Quantum bond vibrations in a C₁₁H₇⁻ skeleton with one four-membered ring, one five-membered ring and one six-membered ring

In a Su–Schrieffer–Heeger model without Coulomb terms, 12 π electrons in all, each of spin ½, move on 11 carbon atoms, bonded along 1–2–3–4–5–6–7–2, 1–11–3, 5–10–9–8–6. The one-electron matrix h has −t on each of the 13 bonds, and each t is the coordinate of its own untruncated oscillator, with the potential (t − 1)²/κ and the quantum ω. In units of an unstrained bond's hopping, κ = 0.8 and ω = 0.05. Enclose the ground energy E, counted from the free oscillators' zero-point energy.

Bounds are rounded outwards (lower ones down, upper ones up), and both terms of a bond's energy are rounded so as to lower it. The tables' gaps come from the printed numbers.

At t = 1, det(x + h) = (x − 1)(x + 1)(x − 2)(x² + 2x − 1)(x³ + x² − 2x − 1)(x³ − x² − 4x + 1). The occupied Hückel levels are −2.461, −2.000, −1.247, −1.000, −0.414, −0.239, which give −14.722. A Lewis structure that doubles 1–11, 3–4, 5–10, 6–7, 8–9, at t = 1.8, gives E ≤ −5·2.8 = −14.

At any geometry the electrons' energy is at least −tr|X| + μ, with X = h − μ, and tr|X| ≤ tr(A + XA⁻¹X)/2 for every matrix A > 0. That is quadratic in the t's, so H lies above a set of softened harmonic oscillators. For μ = 0 and a diagonal A, each atom adds −A/2. A bond gains −ct², with c the mean of 1/A on its two atoms, and its ground energy is −c/(1 − κc) + (ω/2)(√(1 − κc) − 1).
A = 2.3, as in McClelland's bound, gives E ≥ −11·1.15 − 13(0.6667 + 0.0049) = −21.3808. Better, take A = 2.2 on the seven atoms with two bonds and 2.6 on the four atoms with three bonds:
three bonds of type 2–2: c = 5/11, 1 − κc = 7/11, energy −0.7143 − 0.0051
eight bonds of type 2–3: c = 60/143, 1 − κc = 95/143, energy −0.6316 − 0.0047
two bonds of type 3–3: c = 5/13, 1 − κc = 9/13, energy −0.5556 − 0.0042
So E ≥ −(7·2.2 + 4·2.6)/2 − 3·0.7194 − 8·0.6363 − 2·0.5598 = −21.2682.

From above, relaxing the bonds to t = 1 + κp, with p the bond order, moves the levels to −3.54, −2.86, −1.86, −1.54, −0.63, −0.63, at an elastic cost of 3.728. From the unrounded levels, that determinant gives E ≤ −18.385, and mixing in states with one phonon and one electron–hole pair gives E ≤ −18.409 (20 ms). The unrounded levels' HOMO–LUMO gap goes from 0.684 to 1.630. The tables give upper minus lower bound relative to the upper bound's gain over Hückel, here 3.687. The choice A = |X|, with μ at the Fermi level, makes the inequality exact at one geometry. At the relaxed one its diagonal is 1.84, 2.16, 2.16, 1.95, 2.27, 2.27, 1.95, 1.91, 2.02, 1.91, 1.84. The first two rows are worked above, and each later bound is a separate certificate with a full matrix A.
A | E ≥ | gap
a number | −21.3808 | 81%
by number of bonds | −21.2682 | 78%
|X| with every t ≈ 1.45 | no bound: the oscillators are unstable | undefined
|X| at the relaxed geometry | −18.489 | 2.2%
optimized (70 ms) | −18.487 | 2.1%

At the relaxed geometry the comparison potential touches the true one and is convex, so for classical nuclei that geometry is the global minimum (to 10⁻⁶ in energy). The optimized A leaves frequencies of 0.42, 0.60, 0.62, 0.63, 0.66, 0.68, 0.68, 0.72, 0.73, 0.78, 0.79, 0.82, 0.84 times ω. Against the determinant it loses 0.102, 0.68% of that in the potential's minimum and 99.32% in zero-point energy, while the phonon admixture gains 0.024. Uncertified:
bonds | Hückel p | relaxed t | mean t in the lower bound
1–2, 3–11 | 0.31 | 1.18 | 1.19
1–11 | 0.82 | 1.73 | 1.72
2–3 | 0.44 | 1.34 | 1.33
2–7, 3–4 | 0.75 | 1.64 | 1.64
4–5, 6–7 | 0.49 | 1.37 | 1.37
5–6 | 0.50 | 1.42 | 1.41
5–10, 6–8 | 0.59 | 1.48 | 1.47
8–9, 9–10 | 0.65 | 1.52 | 1.52

one change | range of relaxed t | E ≥, relaxed A | E ≥, optimized A | E ≤ | gap
ω = 0.03 | as above | −18.448 | −18.447 | −18.400 | 1.3%
ω = 0.3 | as above | −19.005 | −18.974 | −18.513 | 12%
ω = 0.5 | as above | −19.417 | −19.344 | −18.583 | 20%
ω = 1 | as above | −20.448 | −20.209 | −18.724 | 37%
κ = 0.1 | 1.03 to 1.08 | −15.190 | −15.189 | −15.175 | 3.1%
κ = 0.2 | 1.06 to 1.17 | −15.658 | −15.657 | −15.632 | 2.7%
κ = 0.3 | 1.08 to 1.26 | −16.127 | −16.127 | −16.090 | 2.7%
κ = 1.2 | 1.24 to 2.12 | −20.396 | −20.394 | −20.290 | 1.9%
κ = 1.5 | 1.28 to 2.41 | −21.837 | −21.835 | −21.713 | 1.7%